Γ₈⊗t₂ Jahn–Teller model: lowest level of a sector

An electronic quartet is coupled to three degenerate vibrations aᵢ through Hermitian 4×4 matrices with ΓᵢΓₖ + ΓₖΓᵢ = 2δᵢₖ. Their number of quanta, N = Σaᵢ†aᵢ, has no cut-off, and in units of one quantum
H = N + 0.6ΣᵢΓᵢ(aᵢ + aᵢ†).
Enclose the lowest energy E among the states that H connects to a state of one quantum that ΣΓᵢaᵢ annihilates.

Bounds are rounded outwards (lower ones down, upper ones up). Gaps, misses and percentage errors come from the printed numbers.

With A = ΣΓᵢaᵢ, anticommutation gives AA† + A†A = 2N + 3. So repeated A† generates a chain from N = 1, along which A†A takes the values 0, 5, 2, 7, 4, …. In this chain d(n) = ⟨n|H|n⟩ and β(n) = ⟨n−1|H|n⟩², counting sites from 0.
d(2j) = 2j + 1, β(2j) = 0.36(2j).
d(2j+1) = 2j + 2, β(2j+1) = 0.36(2j+5).
Thus d = 1, 2, 3, 4, 5, 6, 7, 8, … and β = 0, 1.8, 0.72, 2.52, 1.44, 3.24, 2.16, 3.96, ….

For any weight q > 0, a link can lower the energy by at most qψ(n)² + (β/q)ψ(n−1)², by a completed square. So H ≥ diag R, with R(n) = d(n) − q(n) − β(n+1)/q(n+1) and q(0) = 0. The weights q(2j) = 2j and q(2j+1) = 0.32(2j+5) give
R(2j) = 2j + 1 − 2j − 1.125 = −0.125,
R(2j+1) = 2j + 2 − 0.32(2j+5) − 0.36 = 1.36j + 0.04.
So R = −0.125, 0.04, −0.125, 1.4, −0.125, … and E ≥ R(0) = −0.125.

Now keep sites 0 to 5 exact. For the tail, q(2j) = 0.9(2j) and q(2j+1) = 0.5(2j+5) give
R(2j) = 2j + 1 − 0.9(2j) − 0.72 = 0.2j + 0.28,
R(2j+1) = 2j + 2 − 0.5(2j+5) − 0.4 = j − 0.9.
Beyond site 5, R(n) ≥ R(6) = 0.88 ≥ x = −0.04, so there the pivots of H − x, eliminated inwards by p(n) = d(n) − x − β(n+1)/p(n+1), are at least q(n). From q(6) = 5.4, rounding down:
p(5): 6.04 − 2.16/5.4 → 5.64
p(4): 5.04 − 3.24/5.64 → 4.465
p(3): 4.04 − 1.44/4.465 → 3.717
p(2): 3.04 − 2.52/3.717 → 2.362
p(1): 2.04 − 0.72/2.362 → 1.735
p(0): 1.04 − 1.8/1.735 → 0.002
All are positive, so E ≥ −0.04. The state ψ = (50, −39, 14, −6, 2) has Σψ² = 4257 and Σdψ² = 2500 + 3042 + 588 + 144 + 20 = 6294, and the links subtract 2(1950√1.8 + 546√0.72 + 84√2.52 + 12√1.44) ≥ 6454.4, so ⟨H⟩ ≤ (6294 − 6454.4)/4257 ≤ −0.037.

The coupling lowers the level by S = d(0) − E ≈ 1.04. Each row is a separate certificate, whose pivots keep more digits than the worked ones.
last site kept | lower (pivots) | upper (chain cut there) | gap/S | time
1 | −0.08 | 0.07 | 0.14 | 4 ms
2 | −0.041 | −0.014 | 0.026 | 3 ms
3 | −0.0391 | −0.0360 | 0.0030 | 4 ms
4 | −0.03853 | −0.03812 | 3.9e-4 | 4 ms
6 | −0.0384294 | −0.0384272 | 2.1e-6 | 2 ms
7 | −0.038428747 | −0.038428668 | 7.6e-8 | 3 ms

The bound −0.125 misses by 8.3% of S, of which 82% is ⟨R⟩ − R(0) and 18% the dropped squares. Uncertified, ⟨N⟩ ≈ 1.47.

Second-order perturbation theory about site 0 gives 1 − 1.8/1 ≈ −0.800, which is too low by 73% of S. Fourth order adds (1.8/1²)(1.8/1 − 0.72/2) ≈ 2.592, and the sum, 1.792, is too high by 176% of S.

With the couplings scaled by λ, new round weights, and the miss and S taken from each row's upper bound:
λ | bound from the least R | E | its miss/S
0.25 | 0.88750 | [0.89603, 0.89604] | 8.2%
0.5 | 0.64000 | [0.64589, 0.64590] | 1.7%
1.5 | −1.025 | [−0.847, −0.846] | 9.7%
2 | −1.940 | [−1.753, −1.752] | 6.8%
3 | −4.365 | [−3.892, −3.891] | 9.7%